Raising a lower bound a few operators at a time: 8 electrons in 7 orbitals of fluoroacetylene with its C1–H bond stretched to 2.45 Å

Fluoroacetylene (C₂HF, SMILES C#CF, with its heavy atoms numbered from the left), with its C1–H bond stretched from 1.05 to 2.45 Å. It lies along z. Bond lengths in Å: C1–C2 1.19. We keep 8 electrons in 7 localized RHF/6-31G* orbitals, and freeze the other 14. Filled in the mean field: 1 = σ(C1–H), 2 = px(F), 3 = πx(C1–C2), 4 = πy(C1–C2). Empty: 5 = πx*(C1–C2), 6 = πy*(C1–C2), 7 = σ*(C1–H).

Let a_p and b_p remove an up and a down electron from orbital p, and E_pq = a_p†a_q + b_p†b_q. Then H = Σ h_pq E_pq + ½ Σ (pq|rs) (E_pq E_rs − δ_qr E_ps) is defined by these rounded integrals, with h_pq = h_qp and (pq|rs) = (qp|rs) = (rs|pq). Any others are set to zero. That can drop small repulsion integrals, apart from their mean field, which we add to h. With that and the rounding, this H is only a model of the active space. Energies are in millihartree.
h11 = −2439, h22 = −3010, h33 = −2986, h44 = −2984, h55 = −2663, h66 = −2674, h77 = −2118, h17 = −558, h23 = −67, h25 = 28, h35 = 12, h46 = 6
(11|11) = 453, (11|22) = 155, (11|33) = 315, (11|44) = 315, (11|55) = 331, (11|66) = 331, (11|77) = 444, (22|22) = 886, (22|33) = 280, (22|44) = 276, (22|55) = 325, (22|66) = 316, (22|77) = 141, (33|33) = 500, (33|44) = 458, (33|55) = 493, (33|66) = 457, (33|77) = 275, (44|44) = 500, (44|55) = 457, (44|66) = 493, (44|77) = 275, (55|55) = 515, (55|66) = 475, (55|77) = 288, (66|66) = 515, (66|77) = 288, (77|77) = 507
(13|13) = 18, (14|14) = 18, (15|15) = 30, (16|16) = 30, (17|17) = 179, (23|23) = 5, (25|25) = 30, (26|26) = 2, (34|34) = 21, (35|35) = 135, (36|36) = 14, (37|37) = 10, (45|45) = 14, (46|46) = 135, (47|47) = 10, (56|56) = 20, (57|57) = 19, (67|67) = 19
(11|17) = 53, (11|23) = −15, (11|25) = −25, (11|35) = 88, (11|46) = 88, (22|17) = 36, (22|23) = 14, (22|25) = 113, (22|35) = −77, (22|46) = −74, (33|17) = 115, (33|23) = −4, (33|25) = −32, (33|35) = −4, (33|46) = −4, (44|17) = 115, (44|23) = −3, (44|25) = −27, (44|35) = −4, (44|46) = −4, (55|17) = 126, (55|25) = −27, (55|35) = −9, (55|46) = −8, (66|17) = 126, (66|25) = −23, (66|35) = −8, (66|46) = −9, (77|17) = −41, (77|23) = −12, (77|25) = −21, (77|35) = 71, (77|46) = 71
(12|13) = −3, (12|15) = −4, (12|37) = −2, (12|57) = −3, (13|15) = 21, (13|27) = −2, (13|37) = 13, (13|57) = 16, (14|16) = 21, (14|47) = 13, (14|67) = 16, (15|27) = −3, (15|37) = 14, (15|57) = 23, (16|47) = 14, (16|67) = 23, (17|23) = −8, (17|25) = −12, (17|35) = 45, (17|46) = 45, (23|35) = −22, (23|46) = −17, (24|36) = −2, (24|45) = −2, (25|35) = −8, (25|46) = −8, (26|34) = −3, (26|56) = −2, (27|37) = −2, (27|57) = −2, (34|56) = 18, (35|46) = 107, (36|45) = 14, (37|57) = 12, (47|67) = 12

E₀ is the lowest energy of this finite-basis H for 8 electrons with total spin 0. ⟨H⟩ is linear in the moments γ_pq = ⟨E_pq⟩ and Γ(pq|rs) = ⟨E_pq E_rs⟩ − δ_qr γ_ps, the spin-free one- and two-electron reduced density matrices (RDMs). As H is real, we can take the state to be real, with γ_pq = γ_qp and Γ(pq|rs) = Γ(rs|pq) = Γ(qp|sr). Minimizing ⟨H⟩ over all values of the moments that meet a chosen set of necessary conditions is a semidefinite program, and gives a lower bound (the variational 2-RDM method, or bootstrap).

Our operators are the excitations E_pq, the triplet excitations M_pq = √6 b_p†a_q, the singlet pairs S_pq = b_q a_p + b_p a_q, the triplet pairs T_pq = √6 a_q a_p, the hole pairs S† and T†, and c_p = √2 a_p and c†. The square roots only clear fractions. Averaging a state over all directions of its spin leaves γ and Γ unchanged, so we always do so, for trial states too. Then γ and Γ determine the averages of our operators' products. Normal ordering gives
⟨E_pq†E_rs⟩ = δ_pr γ_qs + Γ(qp|rs)
⟨M_pq†M_rs⟩ = 3δ_pr γ_qs − Γ(qp|rs) − 2Γ(qs|rp)
⟨S_pq†S_rs⟩ = Γ(pr|qs) + Γ(ps|qr)
⟨T_pq†T_rs⟩ = Γ(pr|qs) − Γ(ps|qr)
For holes, add 2δ_pq w_rs + 2δ_rs w_pq − δ_ps w_rq − δ_rq w_ps to each Γ(pq|rs), where w = δ − γ.

The N-representability conditions that we impose are:
- Sum rules, two for the number of electrons and one for the total spin: Σ γ_pp = 8, Σ_r Γ(pq|rr) = 7γ_pq and Σ_r Γ(pr|rq) = −2γ_pq.
- Box bounds: 0 ≤ γ_pp ≤ 2, 0 ≤ Γ(pp|qq) ≤ 4, and any other γ is within ±1 and Γ within ±2.
- ⟨A†A⟩ ≥ 0 for each single operator A above.
- The square O†O has ⟨O†O⟩ ≥ 0 for every real combination O of the operators in a chosen basis, so that their moment matrix ⟨A†B⟩ is positive semidefinite. It has a block for each type of operator, and the constant 1 counts as type E. Complete blocks give the P (S, T), Q (S†, T†) and G (E, M) conditions.

This H is small enough to diagonalize, so we do that first. To make a trial state, we take the main kets of the exact lowest state, and optimize and round their amplitudes. This trial state, which we don't normalize, gives an upper bound. In its kets, pq creates the singlet pair a_p†b_q† + a_q†b_p†, and pp creates a_p†b_p†.
ψ = 200|11 22 33 44⟩ − 91|22 33 44 77⟩ − 26|11 22 33 66⟩ − 26|11 22 44 55⟩ − 22|17 22 33 44⟩ + 13|13 22 44 57⟩ + 12|14 22 33 67⟩ + 12|22 33 66 77⟩ + 12|22 44 55 77⟩ − 10|11 22 35 46⟩ + 7|11 22 55 66⟩ + 6|11 22 34 56⟩ + 5|22 35 46 77⟩ − 3|11 23 44 55⟩ − 3|11 33 44 55⟩ + 3|17 22 33 46⟩ + 3|17 22 33 66⟩ + 3|17 22 35 44⟩ + 3|17 22 44 55⟩ − 3|22 34 56 77⟩ − 3|22 55 66 77⟩ − 2|12 33 44 57⟩ − 2|13 22 57 66⟩ − 2|14 22 55 67⟩ + |11 25 33 46⟩ + |17 22 35 46⟩
Its energy is U ≈ −13582.327, and its correlation energy, counted from its first ket, is 155. The orbitals hold 1.63, 2.00, 1.94, 1.94, 0.07, 0.06 and 0.37 electrons, each rounded separately. By the gap we mean U minus the lower bound, and by a gain or loss a rise or fall of the lower bound. We also solve with complete blocks beforehand, and use that bound and E₀ to judge our progress and decide when to stop.

We start with the operators that come nearest to annihilating ψ, those whose ⟨A†A⟩ in ψ is under 0.5 times its average over all states with this number and spin:
Block E: all but the constant, E11, E12, E13, E14, E17, E22, E33, E44, E51, E52, E53, E54, E57, E61, E62, E63, E64, E67, E71, E72, E73 and E74
Block M: all but M12, M13, M14, M17, M51, M52, M53, M54, M57, M61, M62, M63, M64, M67, M71, M72, M73 and M74
Block S: all but S11, S12, S13, S14, S22, S23, S24, S27, S33, S34, S37, S44 and S47
Block S†: all but S11†, S15†, S16†, S55†, S56†, S57†, S66†, S67† and S77†
Block T: all but T12, T13, T14, T23, T24, T27, T34, T37 and T47
Block T†: all but T15†, T16†, T56†, T57† and T67†
Block c: c5, c6, c7
Block c†: c1†, c2†, c3†, c4†
The bound is then −16813.

At each step we look for single operators or small groups that would rule out the current minimizer, and shortlist them, mainly by cheap estimates that use ψ. We try each candidate by solving again, and keep the one that raises the bound most per operator. Those that we show or work through are picked afterwards: the winner, and a sample that favours large gains and violations. Choices are made before rounding, and ties or very near ties are broken arbitrarily. Gains, losses and computed bounds follow from the rounded gaps, so a very small gain or loss shows as zero. Moments, matrix entries, weights and other diagnostics are each rounded from unrounded values, so they can disagree in the last digits, or show as zero when small. Numbers are computed in floating point unless they are called proved. Proved bounds are rounded outwards, and the windows between them come from the printed numbers, as do percentages. By the minimizer we mean the optimal moments, taken near their analytic centre if they aren't unique.

The dual solution is a certificate: it writes ⟨H⟩ as the bound plus nonnegative terms, such as weighted squares. A term's slack is its value in ψ, so the slacks add up to the gap and show where the bound, or ψ, falls short. In a tight certificate, an operator's square can therefore have a large weight only if the operator nearly annihilates ψ. A certificate's split into squares isn't unique, so squares that we quote in different places can come from different splits. In tables, O combines the new operators, and perhaps some already in the basis, so that its square has a negative average at the minimizer.

Step 1. The gap is 3231. We try 31 candidates, and show 6.
Slack in each block or other part of the certificate, leaving out any that rounds to zero: box bounds 2858, single operators 269, E 11, M 9, S 34, S† 25, T 12, T† 13.
Terms with most slack, taking at most one from each block: 214(2 + Γ(35|46)) has 374; 135(2 + Γ(35|35)) has 236.
The off-diagonal moments that lower the minimizer's energy most, relative to ψ, are Γ(17|44) = −2 (−0.18 in ψ; coefficient 230 in ⟨H⟩, counting every term with this moment), Γ(17|33) = −1.97 (−0.18 in ψ; coefficient 230 in ⟨H⟩) and Γ(35|46) = −2 (−0.25 in ψ; coefficient 214 in ⟨H⟩).
add | O | ⟨O†O⟩ | in ψ | gain
E17, E64 | E17 + E64 − 0.9 E25 | −9.5 | 2.2 | 1180
E53 | E53 + 0.7 E35 + 0.7 E46 | −4.6 | 1.4 | 659
M13 | M13 + 0.7 M21 − 0.7 M75 | −15 | 1.1 | 331
S11, S33, S44 | S11 + S77 + 0.8 S33 + 0.8 S44 | −31 | 5.8 | 1060
S34 | S34 + S56 | −7.0 | 1.5 | 221
S16† | S16† + 0.9 S47† | −6.3 | 0.28 | 225
We keep E53, which moves an electron from πx(C1–C2) to πx*(C1–C2).

Step 2. The gap is 2572. We try 31 candidates, and show 14.
(a) The minimizer has Γ(17|52) = 2 (−0.01 in ψ; coefficient −24 in ⟨H⟩), Γ(25|46) = 2 (0.02 in ψ; coefficient −16 in ⟨H⟩), Γ(17|46) = −2 (−0.06 in ψ; coefficient 90 in ⟨H⟩), γ44 = 0.75, γ55 = 0.74, γ77 = 1.20, Γ(17|71) = −0.46, Γ(25|52) = −0.41 and Γ(46|64) = 0.30. For O = E25 − 0.9 E17 − 0.9 E64,
⟨O†O⟩ = [γ55 + Γ(25|52)] + 0.81[γ77 + Γ(17|71)] + 0.81[γ44 + Γ(46|64)] − 1.8Γ(17|52) − 1.8Γ(25|46) + 1.62Γ(17|46) = 0.33 + 0.60 + 0.85 − 3.60 − 3.60 − 3.24 = −8.66, against 1.8 in ψ.
Adding E17 and E64 would constrain Γ(46|46), Γ(17|53), Γ(17|64), Γ(17|46) and 3 more, whose box-bound terms have slack 236 + 184 + 183 + 175 + 254 = 1032. They gain 1085, and separately they gain 522 and 365.
(b) The minimizer has Γ(17|25) = 2 (0.02 in ψ; coefficient −24 in ⟨H⟩), Γ(17|64) = −2 (0.04 in ψ; coefficient 90 in ⟨H⟩) and γ11 = 1.29. For O = E25 − 0.9 E64 − 0.9 E71,
⟨O†O⟩ = [γ55 + Γ(25|52)] + 0.81[γ44 + Γ(46|64)] + 0.81[γ11 + Γ(17|71)] − 1.8Γ(25|46) − 1.8Γ(17|25) + 1.62Γ(17|64) = 0.33 + 0.85 + 0.67 − 3.60 − 3.60 − 3.24 = −8.59, against 2.9 in ψ.
Adding E64 and E71 would constrain Γ(46|46), Γ(17|53), Γ(17|64), Γ(17|46) and 3 more, whose box-bound terms have slack 236 + 184 + 183 + 175 + 254 = 1032. They gain 1073, and separately they gain 365 and 518.
Gains from other candidates: E11 → 153; E17 → 522; E17 and E71 → 1039; E71 → 518; M12 → 48; M13 → 244; M17 → 289; M67 → 170; M71 → 257; S11 → 393; S13 → 139; S16† → 218.
We keep E17 and E64.

Step 3. The gap is 1487. We try 29 candidates, and show 7.
Slack by part: box bounds 1050, single operators 187, E 180, M 22, S 18, S† 18, T 1, T† 11.
Terms with most slack: 179(2 + Γ(17|17)) has 228; the square of E53 + E35 + E46 + E64 + … with weight 61 has 147; the square of S77† with weight 45 has 143.
Off the diagonal, the energy is lowered most by Γ(17|33) = −2 (−0.18 in ψ; coefficient 230 in ⟨H⟩), Γ(17|44) = −1.99 (−0.18 in ψ; coefficient 230 in ⟨H⟩) and Γ(11|35) = −2 (0.00 in ψ; coefficient 176 in ⟨H⟩).
The minimizer has Γ(17|25) = 2 (0.02 in ψ; coefficient −24 in ⟨H⟩), Γ(15|27) = 2 (0.02 in ψ; coefficient −6 in ⟨H⟩), γ11 = 1.22, γ77 = 1.27, Γ(11|55) = 1.14, Γ(15|51) = −0.48, Γ(22|77) = 1.80 and Γ(27|72) = −0.64. For O = M27 + 0.9 M51,
⟨O†O⟩ = [3γ77 − 2Γ(22|77) − Γ(27|72)] + 0.81[3γ11 − 2Γ(11|55) − Γ(15|51)] − 1.8[Γ(15|27) + 2Γ(17|25)] = 0.85 + 1.51 − 10.80 = −8.44, against 3.8 in ψ.
Adding M51 would constrain Γ(15|15), Γ(15|37), Γ(17|25), Γ(11|35) and Γ(15|27), whose box-bound terms have slack 60 + 52 + 48 + 47 + 12 = 219. It gains 127.
Other candidates:
add | O | ⟨O†O⟩ | in ψ | gain
E11 | E11 + 0.9 E35 + 0.9 E53 | −5.2 | 4.5 | 131
E71 | E25 − 0.9 E71 | −2.7 | 1.3 | 310
M13 | M13 + M21 | −11 | 1.1 | 90
S11 | S11 + 0.8 S77 + 0.7 S55 | −11 | 1.3 | 393
S11, S33 | S11 + S33 + S77 | −21 | 4.8 | 496
S16† | S16† + 0.9 S47† | −2.8 | 0.28 | 85
We keep S11, which takes a singlet pair from σ(C1–H). To see why S77 and S11 go together, note that S77|22 33 44 77⟩ = S11|11 22 33 44⟩. These kets have amplitudes −91 and 200 in ψ, so they cancel in S77 + 0.46 S11. Its square averages to 0.0007 in ψ, against 0.66 for S77 alone. The new certificate has S11 in the square of S77 + 0.9 S11 + 0.17 S55 + 0.17 S66 + …, with weight 50, and its cross terms with S11 supply all of the coefficient 179 of Γ(17|17) in ⟨H⟩.

Step 4. The gap is 1094. We try 27 candidates, and show 11.
(a) The minimizer has Γ(15|37) = −2 (−0.13 in ψ; coefficient 28 in ⟨H⟩), Γ(11|33) = 1.84 (3.16 in ψ), Γ(13|31) = −0.72, Γ(17|35) = −0.46, Γ(55|77) = 0.94 and Γ(57|75) = −0.45. For O = S57 + 0.9 S13,
⟨O†O⟩ = [Γ(55|77) + Γ(57|75)] + 0.81[Γ(11|33) + Γ(13|31)] + 1.8[Γ(15|37) + Γ(17|35)] = 0.49 + 0.91 − 4.43 = −3.03, against 1.0 in ψ.
Adding S13 would constrain Γ(15|37) and Γ(11|35), whose box-bound terms have slack 52 + 39 = 91. It gains 90.
(b) The minimizer has Γ(15|27) = 2 (0.02 in ψ; coefficient −6 in ⟨H⟩), Γ(17|25) = 2 (0.02 in ψ; coefficient −24 in ⟨H⟩), Γ(11|77) = 1.41 (0.04 in ψ), γ11 = 1.35, γ55 = 0.71, Γ(17|71) = −0.69, Γ(22|55) = 0.77 and Γ(25|52) = −0.32. For O = M25 + 0.9 M71,
⟨O†O⟩ = [3γ55 − 2Γ(22|55) − Γ(25|52)] + 0.81[3γ11 − 2Γ(11|77) − Γ(17|71)] − 1.8[2Γ(15|27) + Γ(17|25)] = 0.91 + 1.56 − 10.80 = −8.33, against 3.8 in ψ.
Adding M71 would constrain Γ(16|47), Γ(15|37), Γ(17|25) and Γ(15|27), whose box-bound terms have slack 53 + 52 + 48 + 12 = 165. It gains 194.
(c) The minimizer has Γ(12|13) = 2 (0.00 in ψ; coefficient −6 in ⟨H⟩), γ33 = 1.27, Γ(11|22) = 1.85 and Γ(12|21) = −0.45. For O = M13 + M21,
⟨O†O⟩ = [3γ33 − 2Γ(11|33) − Γ(13|31)] + [3γ11 − 2Γ(11|22) − Γ(12|21)] − 6Γ(12|13) = 0.85 + 0.80 − 12.00 = −10.35, against 1.1 in ψ.
Adding M13 would constrain Γ(13|57), Γ(11|35), Γ(13|13) and Γ(12|13), whose box-bound terms have slack 60 + 39 + 36 + 12 = 147. It gains 94.
Gains from other candidates: E11 → 156; E54 → 77; E71 → 87; M14 → 84; M17 → 173; S33 → 103; S55† → 105; S67† → 50.
We keep M71, which moves an electron from σ(C1–H) to σ*(C1–H) and flips its spin.

Step 5. The gap is 900. We try 29 candidates, and show 9.
Slack by part: box bounds 529, single operators 143, E 114, M 66, S 15, S† 21, T† 12.
Off the diagonal, the energy is lowered most by Γ(11|35) = −2 (0.00 in ψ; coefficient 176 in ⟨H⟩), Γ(11|46) = −2 (0.00 in ψ; coefficient 176 in ⟨H⟩), Γ(17|71) = −0.76 (0.00 in ψ; coefficient 179 in ⟨H⟩) and Γ(35|35) = −0.87 (−0.25 in ψ; coefficient 135 in ⟨H⟩).
The minimizer has Γ(14|14) = −2 (0.00 in ψ; coefficient 18 in ⟨H⟩), Γ(47|47) = −2 (0.00 in ψ; coefficient 10 in ⟨H⟩), γ77 = 1.31 (0.37 in ψ), γ11 = 1.45, γ44 = 1.55, Γ(11|11) = 0.90, Γ(17|17) = −0.68, Γ(44|44) = 1.19 and Γ(77|77) = 0.63. For O = S44† + 0.8 S11† + 0.8 S77†,
⟨O†O⟩ = [4 − 4γ44 + 2Γ(44|44)] + 0.64[4 − 4γ11 + 2Γ(11|11)] + 0.64[4 − 4γ77 + 2Γ(77|77)] + 3.2Γ(14|14) + 3.2Γ(47|47) + 2.56Γ(17|17) = 0.18 + 0.00 + 0.01 − 6.40 − 6.40 − 1.74 = −14.35, against 0.7 in ψ.
Adding S11† and S77† would constrain Γ(13|13), Γ(14|14), Γ(37|37), Γ(47|47) and 2 more, whose box-bound terms have slack 36 + 36 + 20 + 20 + 20 = 132. They gain 225, and separately they gain 92 and 83.
Other candidates:
add | O | ⟨O†O⟩ | in ψ | gain
E11 | E35 + 0.9 E11 + 0.8 E53 | −4.3 | 3.5 | 101
E14 | E76 + 0.9 E14 | −3.0 | 0.17 | 84
M13 | M13 + M21 | −10 | 1.1 | 106
M17 | M17 + 0.8 M25 − 0.7 M46 | −9.3 | 0.81 | 126
M53 | M46 − M53 + 0.8 M71 | −7.6 | 8.8 | 81
M73 | M37 − M73 | −10 | 4.8 | 28
S33 | S33 + 0.9 S77 + 0.8 S11 | −11 | 4.3 | 92
S55† | S22† + 0.7 S55† | −4.2 | 1.8 | 105
We keep M17, which moves an electron from σ*(C1–H) to σ(C1–H) and flips its spin. Note that M17|22 33 44 77⟩ = −M71|11 22 33 44⟩. These kets have amplitudes −91 and 200 in ψ, so they cancel in M17 − 0.46 M71. Its square averages to 0.046 in ψ, against 1.0 for M17 alone. The new certificate has M17 in the square of M17 − 0.8 M66 − 0.79 M55 − 0.64 M46 − 0.43 M71 + …, with weight 12, and its cross terms with M17 supply all of the coefficient 32 of Γ(14|67) in ⟨H⟩.

Step 6. The gap is 774. We try 27 candidates, and show 12.
Terms with most slack: the square of S77† with weight 35 has 110; the square of E46 + E35 + 0.85 E17 + 0.8 E53 + … with weight 65 has 93; 30(2 + Γ(25|25)) has 59.
(a) The minimizer has Γ(14|14) = −2 (0.00 in ψ; coefficient 18 in ⟨H⟩), Γ(47|47) = −2 (0.00 in ψ; coefficient 10 in ⟨H⟩), γ77 = 1.33 (0.37 in ψ), γ11 = 1.36, γ44 = 1.59, Γ(11|11) = 0.72, Γ(17|17) = −0.65, Γ(44|44) = 1.23 and Γ(77|77) = 0.67. For O = S44† + 0.8 S11† + 0.8 S77†,
⟨O†O⟩ = [4 − 4γ44 + 2Γ(44|44)] + 0.64[4 − 4γ11 + 2Γ(11|11)] + 0.64[4 − 4γ77 + 2Γ(77|77)] + 3.2Γ(14|14) + 3.2Γ(47|47) + 2.56Γ(17|17) = 0.10 + 0.00 + 0.01 − 6.40 − 6.40 − 1.66 = −14.35, against 0.7 in ψ.
Adding S11† and S77† would constrain Γ(13|13), Γ(14|14), Γ(37|37), Γ(47|47) and 2 more, whose box-bound terms have slack 36 + 36 + 20 + 20 + 20 = 132. They gain 250, and separately they gain 107 and 90.
(b) The minimizer has Γ(36|45) = −2 (0.04 in ψ; coefficient 28 in ⟨H⟩), Γ(36|36) = −2 (0.00 in ψ; coefficient 14 in ⟨H⟩), γ33 = 1.57, γ66 = 0.49, Γ(36|54) = 0.00, Γ(36|63) = −0.29 and Γ(45|54) = −0.27. For O = E36 + 0.6 E54 + 0.6 E63,
⟨O†O⟩ = [γ66 + Γ(36|63)] + 0.36[γ44 + Γ(45|54)] + 0.36[γ33 + Γ(36|63)] + 1.2Γ(36|45) + 1.2Γ(36|36) + 0.72Γ(36|54) = 0.20 + 0.48 + 0.46 − 2.40 − 2.40 + 0.00 = −3.66, against 1.4 in ψ.
Adding E54 and E63 would constrain Γ(36|45), Γ(36|36) and Γ(45|45), whose box-bound terms have slack 57 + 28 + 28 = 113. They gain 112, and separately they gain 78 and 78.
(c) The minimizer has Γ(11|46) = −2 (0.00 in ψ; coefficient 176 in ⟨H⟩) and Γ(46|64) = −0.04. For O = E46 + 0.7 E11,
⟨O†O⟩ = [γ66 + Γ(46|64)] + 0.49[γ11 + Γ(11|11)] + 1.4Γ(11|46) = 0.45 + 1.02 − 2.80 = −1.33, against 1.7 in ψ.
Adding E11 would constrain Γ(11|46) and Γ(11|35), whose box-bound terms have slack 19 + 18 = 37. It gains 92.
Gains from other candidates: E54 → 78; M13 → 79; M52 → 58; M54 → 42; M73 → 36; S23 → 20; S33 → 90; S44 → 89; S11† → 107.
We keep S11† and S77†. Note that S11†|22 33 44 77⟩ = S77†|11 22 33 44⟩. These kets have amplitudes −91 and 200 in ψ, so they cancel in S11† + 0.46 S77†. Its square averages to 0.0007 in ψ, against 0.66 for S11† alone. The new certificate has S77† in the square of S11† + 0.87 S77† + 0.24 S46† + 0.24 S35† + …, with weight 49, and its cross terms with S77† supply 170 of the coefficient 179 of Γ(17|17) in ⟨H⟩.

Step 7. The gap is 524. We try 24 candidates, and show 12.
Slack by part: box bounds 268, E 130, M 67, S 9, S† 38, T† 12.
Terms with most slack: the square of E46 + E35 + 0.83 E53 + 0.83 E64 + … with weight 66 has 103; 30(2 + Γ(25|25)) has 59.
(a) The minimizer has Γ(25|25) = −2 (−0.02 in ψ; coefficient 30 in ⟨H⟩), Γ(22|22) = 0.56 (2.00 in ψ), γ22 = 1.27, γ55 = 0.55 and Γ(55|55) = 0.39. For O = S22† + 0.7 S55†,
⟨O†O⟩ = [4 − 4γ22 + 2Γ(22|22)] + 0.49[4 − 4γ55 + 2Γ(55|55)] + 2.8Γ(25|25) = 0.04 + 1.26 − 5.60 = −4.30, against 1.8 in ψ.
Adding S55† would constrain Γ(25|25) and Γ(45|45), whose box-bound terms have slack 59 + 28 = 87. It gains 113.
(b) The minimizer has Γ(36|45) = −2 (0.04 in ψ; coefficient 28 in ⟨H⟩), Γ(33|44) = 2.53, Γ(34|43) = −1.27, Γ(35|46) = −0.23, Γ(55|66) = 0.54 and Γ(56|65) = −0.38. For O = S56 + 0.8 S34,
⟨O†O⟩ = [Γ(55|66) + Γ(56|65)] + 0.64[Γ(33|44) + Γ(34|43)] + 1.6[Γ(35|46) + Γ(36|45)] = 0.16 + 0.81 − 3.57 = −2.60, against 0.90 in ψ.
Adding S34 would constrain Γ(36|45), whose box-bound term has slack 57. It gains 52.
(c) The minimizer has Γ(36|36) = −2 (0.00 in ψ; coefficient 14 in ⟨H⟩), Γ(33|33) = 1.13 and Γ(66|66) = 0.40. For O = S66 + 0.8 S33,
⟨O†O⟩ = 2Γ(66|66) + 1.28Γ(33|33) + 3.2Γ(36|36) = 0.80 + 1.45 − 6.40 = −4.15, against 2.5 in ψ.
Adding S33 would constrain Γ(36|36), whose box-bound term has slack 28. It gains 37.
Gains from other candidates: E52 → 79; E63 → 79; E71 → 62; M14 → 25; M52 → 57; M54 → 40; M62 → 4; M63 → 41; S66† → 56.
We keep S55†, which puts a singlet pair into πx*(C1–C2). Note that S33†|11 22 44 55⟩ = S55†|11 22 33 44⟩. These kets have amplitudes −26 and 200 in ψ, so they cancel in S33† + 0.13 S55†. Its square averages to 0.0013 in ψ, against 0.069 for S33† alone. The new certificate has S55† in the square of S17† + 0.97 S22† + 0.97 S33† + 0.3 S55† + …, with weight 26, and its cross terms with S55† supply all of the coefficient 30 of Γ(25|25) in ⟨H⟩.

Step 8. The gap is 411. We try 24 candidates, and show 10.
(a) The minimizer has Γ(17|25) = 2 (0.02 in ψ; coefficient −24 in ⟨H⟩), Γ(15|27) = −0.92 (0.02 in ψ; coefficient −6 in ⟨H⟩), Γ(11|22) = 1.70 (3.26 in ψ), Γ(12|21) = −0.61, Γ(55|77) = 0.76 and Γ(57|75) = −0.32. For O = T57 + 0.8 T12,
⟨O†O⟩ = [Γ(55|77) − Γ(57|75)] + 0.64[Γ(11|22) − Γ(12|21)] + 1.6[Γ(15|27) − Γ(17|25)] = 1.08 + 1.48 − 4.67 = −2.11, against 3.2 in ψ.
Adding T12 would constrain Γ(17|25), whose box-bound term has slack 42. It gains 16.
(b) The minimizer has Γ(36|36) = −2 (0.00 in ψ; coefficient 14 in ⟨H⟩), γ33 = 1.64, γ66 = 0.72, Γ(33|66) = 0.82 and Γ(36|63) = −0.40. For O = M36 − 0.8 M63,
⟨O†O⟩ = [3γ66 − 2Γ(33|66) − Γ(36|63)] + 0.64[3γ33 − 2Γ(33|66) − Γ(36|63)] + 4.8Γ(36|36) = 0.92 + 2.36 − 9.60 = −6.32, against 3.7 in ψ.
Adding M63 would constrain Γ(36|45) and Γ(36|36), whose box-bound terms have slack 57 + 28 = 85. It gains 55.
(c) The minimizer has Γ(36|45) = −2 (0.04 in ψ; coefficient 28 in ⟨H⟩) and Γ(33|44) = 2.63 (3.77 in ψ). For A = S34† and B = S56†,
⟨A†A⟩ = 2 − γ33 − γ44 + Γ(33|44) + Γ(34|43) = 0.19
⟨A†B⟩ = Γ(35|46) + Γ(36|45) = −2.34, ⟨B†B⟩ = 2 − γ55 − γ66 + Γ(55|66) + Γ(56|65) = 1.06
So O = A + 0.8B has ⟨O†O⟩ = −2.9, against 0.90 in ψ.
Adding S56† would constrain Γ(36|45), whose box-bound term has slack 57. It gains 71.
Gains from other candidates: E54 → 65; E63 → 72; M13 → 39; M51 → 37; S34 → 53; S66† → 85; T57† → 25.
We keep S66†, which puts a singlet pair into πy*(C1–C2).

Step 9. The gap is 326. We try 24 candidates, and show 10.
Terms with most slack: the square of E17 + 0.98 E46 + 0.97 E35 + 0.81 E53 + … with weight 53 has 88; 28(2 + Γ(36|45)) has 57.
Off the diagonal, the energy is lowered most by Γ(11|35) = −1.81 (0.00 in ψ; coefficient 176 in ⟨H⟩), Γ(11|46) = −1.81 (0.00 in ψ; coefficient 176 in ⟨H⟩), γ17 = 0.14 (−0.09 in ψ; coefficient −1116 in ⟨H⟩) and Γ(35|46) = −0.66 (−0.25 in ψ; coefficient 214 in ⟨H⟩).
add | O | ⟨O†O⟩ | in ψ | gain
E11 | E46 + 0.8 E11 + 0.7 E53 | −3.1 | 2.7 | 49
E52 | E17 − 0.9 E52 | −2.0 | 1.9 | 36
E54 | E36 + 0.8 E54 | −2.0 | 1.3 | 50
E63 | E45 + 0.8 E63 | −2.1 | 1.3 | 51
E71 | E25 − 0.9 E71 | −2.4 | 1.3 | 68
M13 | M15 − 0.8 M13 | −2.8 | 0.67 | 10
M51 | M27 + 0.7 M51 | −2.2 | 2.3 | 28
M53 | M46 − 0.7 M53 | −3.5 | 2.7 | 39
M54 | M36 − 0.6 M54 | −1.7 | 1.5 | 22
S56† | S34† + 0.8 S56† | −3.3 | 0.90 | 67
We keep E71, which moves an electron from σ(C1–H) to σ*(C1–H). Note that E17|22 33 44 77⟩ = E71|11 22 33 44⟩. These kets have amplitudes −91 and 200 in ψ, so they cancel in E17 + 0.46 E71. Its square averages to 0.051 in ψ, against 0.37 for E17 alone. The new certificate has E71 in the square of E46 + 0.89 E35 + 0.72 E17 + 0.67 E71 − 0.4 E25 + …, with weight 39, and its cross terms with E71 supply −21 of the coefficient −24 of Γ(17|25) in ⟨H⟩.

If a square averages to −v at the minimizer, forcing it up to zero should raise the bound by about kv²/2, where k is its stiffness. A new operator often gains more than that, since it allows other squares too. One extra solve gives the stiffness of every square: 1/k = gᵀ(∇²Φ)⁻¹g, where g is the gradient of that average with respect to the independent moments, and Φ = −μ Σ log det is the interior-point solver's barrier, summed over the blocks and scalar inequalities, at the central path's point with μ = gap/200. These estimates can be a poor guide, so we leave them out at steps where box bounds account for much of the gap.

Step 10. The gap is 258.4. We try 24 candidates, and show 8.
(a) The minimizer has Γ(36|45) = −2 (0.04 in ψ; coefficient 28 in ⟨H⟩), γ33 = 1.55, γ55 = 0.55, Γ(36|63) = −0.30 and Γ(45|54) = −0.32. For O = E45 + 0.8 E63,
⟨O†O⟩ = [γ55 + Γ(45|54)] + 0.64[γ33 + Γ(36|63)] + 1.6Γ(36|45) = 0.23 + 0.80 − 3.20 = −2.17, against 1.3 in ψ.
Adding E63 would give the enlarged matrix the lowest eigenvalue −1.4, whose eigenvector's square has stiffness 240, which suggests a gain of 235. It gains 51.9.
(b) The minimizer has Γ(36|45) = −2 (0.04 in ψ; coefficient 28 in ⟨H⟩) and Γ(33|44) = 2.59 (3.77 in ψ). For A = S34† and B = S56†,
⟨A†A⟩ = 2 − γ33 − γ44 + Γ(33|44) + Γ(34|43) = 0.19
⟨A†B⟩ = Γ(35|46) + Γ(36|45) = −2.77, ⟨B†B⟩ = 2 − γ55 − γ66 + Γ(55|66) + Γ(56|65) = 1.19
So O = A + 0.8B has ⟨O†O⟩ = −3.5, against 0.90 in ψ.
Adding S56† would give eigenvalue −2.2 and stiffness 88, so we expect 213. It gains 68.1.
Gains from other candidates: E11 → 63.4; E22 → 9.9; M53 → 41.0; M64 → 41.4; S34 → 61.5; S16† → 8.3.
We keep S56†, which puts a singlet pair into πx*(C1–C2) and πy*(C1–C2).

Step 11. The gap is 190.3. We try 25 candidates, and show 9.
add | lowest eigenvector of the enlarged matrix | eigenvalue −v | eigenvector's square in ψ | k | kv²/2 | gain
E11 | 0.6 E11 + 0.4 E46 + 0.4 E35 + 0.3 E64 + … | −1.9 | 1.2 | 19 | 34 | 50.4
E11, E22 | 0.5 E22 − 0.5 E11 − 0.4 E46 − 0.3 E35 + … | −3.4 | 0.41 | 27 | 156 | 142.5
E33 | 0.6 E77 − 0.4 E33 + 0.4 E46 − 0.3 E55 + … | −0.68 | 0.74 | 55 | 13 | 25.6
E52 | 0.5 E25 − 0.5 E17 + 0.4 E52 + 0.4 E32 + … | −0.28 | 0.46 | 68 | 2.7 | 3.3
M14 | 0.8 M16 − 0.7 M14 + … | −2.4 | 0.46 | 6.3 | 18 | 19.2
S44 | 0.8 S46 − 0.5 S66 − 0.3 S44 − 0.04 S17 + … | −0.31 | 0.27 | 53 | 2.5 | 3.5
S16† | 0.7 S14† + 0.7 S16† + 0.3 S47† | −1.0 | 0.13 | 14 | 7.0 | 8.3
T24 | 0.9 T26 − 0.4 T24 − 0.08 T56 + … | −0.51 | 1.3 | 23 | 3.0 | 2.8
T15† | 0.8 T13† + 0.6 T15† + 0.2 T12† + 0.1 T27† + … | −2.0 | 0.43 | 8.6 | 17 | 13.3
We keep E11 and E22. The new certificate has E22 in the square of E46 + 0.97 E35 − 0.63 E22 + 0.32 E53 + …, with weight 91, and its cross terms with E22 supply −148 of the coefficient −154 of Γ(22|35) in ⟨H⟩.

Step 12. The gap is 47.8. We try 26 candidates, and show 10.
Terms with most slack: the square of M35 + M46 − 0.41 M11 − 0.36 M17 + … with weight 22 has 21; the square of E46 + 0.98 E35 + 0.37 E11 − 0.36 E22 + … with weight 137 has 6.
(a) The minimizer has Γ(35|35) = −0.35 (−0.25 in ψ; coefficient 135 in ⟨H⟩), Γ(55|55) = 0.019 (0.035 in ψ) and Γ(33|33) = 1.81. For O = S55 + 0.2 S33,
⟨O†O⟩ = 2Γ(55|55) + 0.08Γ(33|33) + 0.8Γ(35|35) = 0.038 + 0.145 − 0.280 = −0.097, against 0.020 in ψ.
Adding S33 would give eigenvalue −0.11 and stiffness 180, so we expect 1.1. It gains 2.1.
(b) The minimizer has Γ(15|37) = −0.54 (−0.13 in ψ; coefficient 28 in ⟨H⟩) and Γ(16|47) = −0.53 (−0.12 in ψ; coefficient 28 in ⟨H⟩). For A = M17, B = M71, C = M53 and D = M64,
⟨A†A⟩ = 3γ77 − 2Γ(11|77) − Γ(17|71) = 1.05
⟨A†B⟩ = −3Γ(17|17) = 2.16, ⟨B†B⟩ = 3γ11 − 2Γ(11|77) − Γ(17|71) = 4.72
⟨A†C⟩ = −2Γ(15|37) − Γ(17|35) = 1.19, ⟨B†C⟩ = −2Γ(13|57) − Γ(17|53) = 0.56, ⟨C†C⟩ = 3γ33 − 2Γ(33|55) − Γ(35|53) = 5.60
⟨A†D⟩ = −2Γ(16|47) − Γ(17|46) = 1.16, ⟨B†D⟩ = −2Γ(14|67) − Γ(17|64) = 0.54, ⟨C†D⟩ = −2Γ(34|65) − Γ(35|64) = 0.26, ⟨D†D⟩ = 3γ44 − 2Γ(44|66) − Γ(46|64) = 5.62
So O = A − 0.4B − 0.2C − 0.2D has ⟨O†O⟩ = −0.22, against 0.33 in ψ.
Adding M53 and M64 would give eigenvalue −0.46 and stiffness 51, so we expect 5.4. They gain 12.0, and separately they gain 5.8 and 5.5.
(c) The minimizer has Γ(15|37) = −0.54 (−0.13 in ψ; coefficient 28 in ⟨H⟩), Γ(11|33) = 3.03, Γ(13|31) = −1.51, Γ(17|35) = −0.11, Γ(55|77) = 0.07 and Γ(57|75) = 0.00. For O = S57 + 0.4 S13,
⟨O†O⟩ = [Γ(55|77) + Γ(57|75)] + 0.16[Γ(11|33) + Γ(13|31)] + 0.8[Γ(15|37) + Γ(17|35)] = 0.07 + 0.24 − 0.52 = −0.21, against 0.13 in ψ.
Adding S13 would give eigenvalue −0.19 and stiffness 93, so we expect 1.7. It gains 1.9.
Gains from other candidates: E13 → 1.7; E57 → 0.9; E73 → 0.8; M53 → 5.8; M64 → 5.5; S14 → 1.8; T16† and T67† → 0.0.
We keep M53 and M64. The new certificate has M64 in the square of M35 + M46 − 0.56 M71 − 0.22 M64 + …, with weight 15, and its cross terms with M64 supply 13 of the coefficient 28 of Γ(36|45) in ⟨H⟩.

Step 13. The gap is 35.8. We try 27 candidates, and show 11.
Slack by part: E 7.7, M 13.3, S 6.3, S† 3.5, T 1.9, T† 3.1.
(a) The minimizer has Γ(16|47) = −0.42 (−0.12 in ψ; coefficient 28 in ⟨H⟩), Γ(11|44) = 2.99, Γ(14|41) = −1.47, Γ(17|46) = −0.11, Γ(66|77) = 0.05 and Γ(67|76) = −0.01. For O = S67 + 0.3 S14,
⟨O†O⟩ = [Γ(66|77) + Γ(67|76)] + 0.09[Γ(11|44) + Γ(14|41)] + 0.6[Γ(16|47) + Γ(17|46)] = 0.040 + 0.137 − 0.318 = −0.141, against 0.064 in ψ.
Adding S14 would give eigenvalue −0.14 and stiffness 130, so we expect 1.3. It gains 0.9.
(b) The minimizer has Γ(14|67) = −0.31 (−0.10 in ψ; coefficient 32 in ⟨H⟩), γ11 = 1.59 and γ77 = 0.45. For O = E41 + 0.6 E67,
⟨O†O⟩ = [γ11 + Γ(14|41)] + 0.36[γ77 + Γ(67|76)] + 1.2Γ(14|67) = 0.120 + 0.158 − 0.372 = −0.094, against 0.067 in ψ.
Adding E67 would give eigenvalue −0.074 and stiffness 110, so we expect 0.3. It gains 0.6.
(c) The minimizer has γ77 = 0.4456 (0.37 in ψ), γ11 = 1.5874, Γ(11|11) = 1.541, Γ(11|77) = 0.088 and Γ(77|77) = 0.359. For O = E11 + E77 − 2,
⟨O†O⟩ = [γ11 + Γ(11|11)] + [γ77 + Γ(77|77)] + 4 + 2Γ(11|77) − 4γ11 − 4γ77 = 3.128 + 0.805 + 4.000 + 0.176 − 6.350 − 1.782 = −0.023, against 0 in ψ.
Adding the constant would give eigenvalue −0.0080 and stiffness 19000, so we expect 0.6. It gains 3.5.
Gains from other candidates: E14 → 1.9; E33 → 2.7; E44 → 3.3; E52 → 0.7; E61 → 0.1; M54 → 0.3; S44 → 1.2; S57† → 0.5.
We keep the constant.

Steps 14 to 23, showing only what we keep:
step | gap | add | O | ⟨O†O⟩ | in ψ | gain
14 | 32.3 | E33 | E55 + 0.8 E33 − 0.7 E22 − 0.5 E66 | −0.082 | 0.061 | 3.0
15 | 29.27 | S33, S44 | S55 + S66 + 0.2 S11 + 0.2 S33 + 0.2 S44 | −0.24 | 0.17 | 3.47
16 | 25.80 | E13 | E75 + 0.6 E13 | −0.093 | 0.063 | 1.10
17 | 24.70 | E14 | E76 + 0.6 E14 | −0.11 | 0.067 | 2.78
18 | 21.92 | E73 | E15 + 0.2 E73 | −0.060 | 0.031 | 1.41
19 | 20.51 | E74 | E16 + 0.2 E74 | −0.059 | 0.033 | 1.64
20 | 18.87 | E52 | E25 − 0.8 E46 − 0.15 E53 − 0.15 E64 + 0.06 E52 − 0.06 E71 | −0.0057 | 0.014 | 1.25
21 | 17.62 | T56† | T34† + 0.1 T56† | −0.026 | 0.021 | 0.61
22 | 17.01 | E51 | E15 + 0.5 E37 + 0.2 E51 + 0.1 E73 | −0.024 | 0.052 | 0.54
23 | 16.47 | E61 | E16 + 0.1 E61 + 0.1 E74 | −0.022 | 0.026 | 1.21

With 28 operators added, the bound is −13597.59 and the gap is 15.26. We stop here, because little is left to gain in this way.

To judge what completing one block would gain, we can add up kv²/2 over the negative eigenvectors that it would have at the last minimizer:
block | lowest eigenvalue | Σ kv²/2 | gain
E | −0.021 | 0.26 | 0.79
M | −0.0061 | 0.01 | 0.18
S | −0.020 | 0.12 | 0.21
S† | −0.021 | 0.05 | 0.25
T | −0.00016 | <0.01 | 0.01
T† | −0.0041 | 0.02 | 0.04
Completing every block, which gives all of P, Q and G, would leave a gap of 14.09. Adding the T1 and T2 conditions as well, ⟨O†O + OO†⟩ ≥ 0 for every cubic O, would leave 2.641.

To see which of the first 18 choices still matter, we take each out of the final basis in turn:
operators | gain when added | loss if removed now
E53 | 659 | 64.6
E17, E64 | 1085 | 219.3
S11 | 393 | 5.33
M71 | 194 | 5.65
M17 | 126 | 11.72
S11†, S77† | 250 | 3.75
S55† | 113 | 2.35
S66† | 85 | 5.07
E71 | 68 | 71.9
S56† | 68.1 | 0.01
E11, E22 | 142.5 | 87.5
M53, M64 | 12.0 | 9.04
1 | 3.5 | 2.19
E33 | 3.0 | 1.81
S33, S44 | 3.47 | 3.30
E13 | 1.10 | 5.47
E14 | 2.78 | 4.93
E73 | 1.41 | 1.72

A cheaper search takes the candidate with the highest score per operator at each step, without trying the others. Let −v be the lowest eigenvalue that the candidate's block would have at the minimizer, and s the average in ψ of that eigenvector's square. To offset the factors √6, we divide the violations in blocks M, T and T† by 3 before comparing them. From the same start, each score picks up to 14 operators, and stops sooner if it finds no candidate that fits. These are its picks, and the gap after each:
By the violation v: S55† → 2889; S11† → 2701; S77† → 2285; S66† → 1964; S15† → 1731; S57† → 1505; S16† → 1329; S56† → 1223; S67† → 1089; E17 → 845; E71 → 582; E64 → 225.4; E11 → 197.8; E33 → 129.4.
By the relative violation v/(v + s): S15† → 2980; S16† → 2747; S11† → 2623; E17 → 2394; S77† → 1984; S57† → 1809; S14 → 1715; S56† → 1609; T15† → 1586; E14 → 1566; S55† → 1166; E64 → 496; E71 → 321; S66† → 219.8.
By their product v²/(v + s): S11† → 3081; S77† → 2660; S55† → 2285; S66† → 1964; S15† → 1731; S57† → 1505; S16† → 1329; S56† → 1223; S67† → 1089; E17 → 845; E71 → 582; E64 → 225.4; E11 → 197.8; E33 → 129.4.
The search above left 47.8 after 14 operators.

The sum-of-squares certificate for the conditions that we chose, rounded to rational numbers and verified in exact arithmetic, proves E₀ ≥ −13597.59. These are some of its main squares:
weight | operator | slack
215 | E46 + 0.54 E35 + 0.36 E11 − 0.44 + … | 2.0
145 | E35 + 0.18 E11 + 0.15 E53 + 0.15 E64 + … | 0.8
118 | E77 − 0.91 E17 + 0.79 E11 − 2.92 + … | 0.5
42 | E55 + 0.86 E33 + 0.5 E22 − 2.83 + … | 0.1
32 | S77 − 0.62 S17 + 0.4 S11 + 0.14 S55 + … | 0.1
23 | M46 + 0.95 M35 − 0.19 M11 − 0.17 M64 + … | 0.7
Since E46 puts an electron into the nearly full πy(C1–C2), it nearly annihilates ψ, and its square averages to only 0.068 there.

With the trial state, we have proved −13597.59 ≤ E₀ ≤ −13582.32, a window of 15.27, or 10% of ψ's correlation energy. Our earlier diagonalization gave E₀ ≈ −13584.15, so the lower bound is off by 13.44 and the upper by 1.83.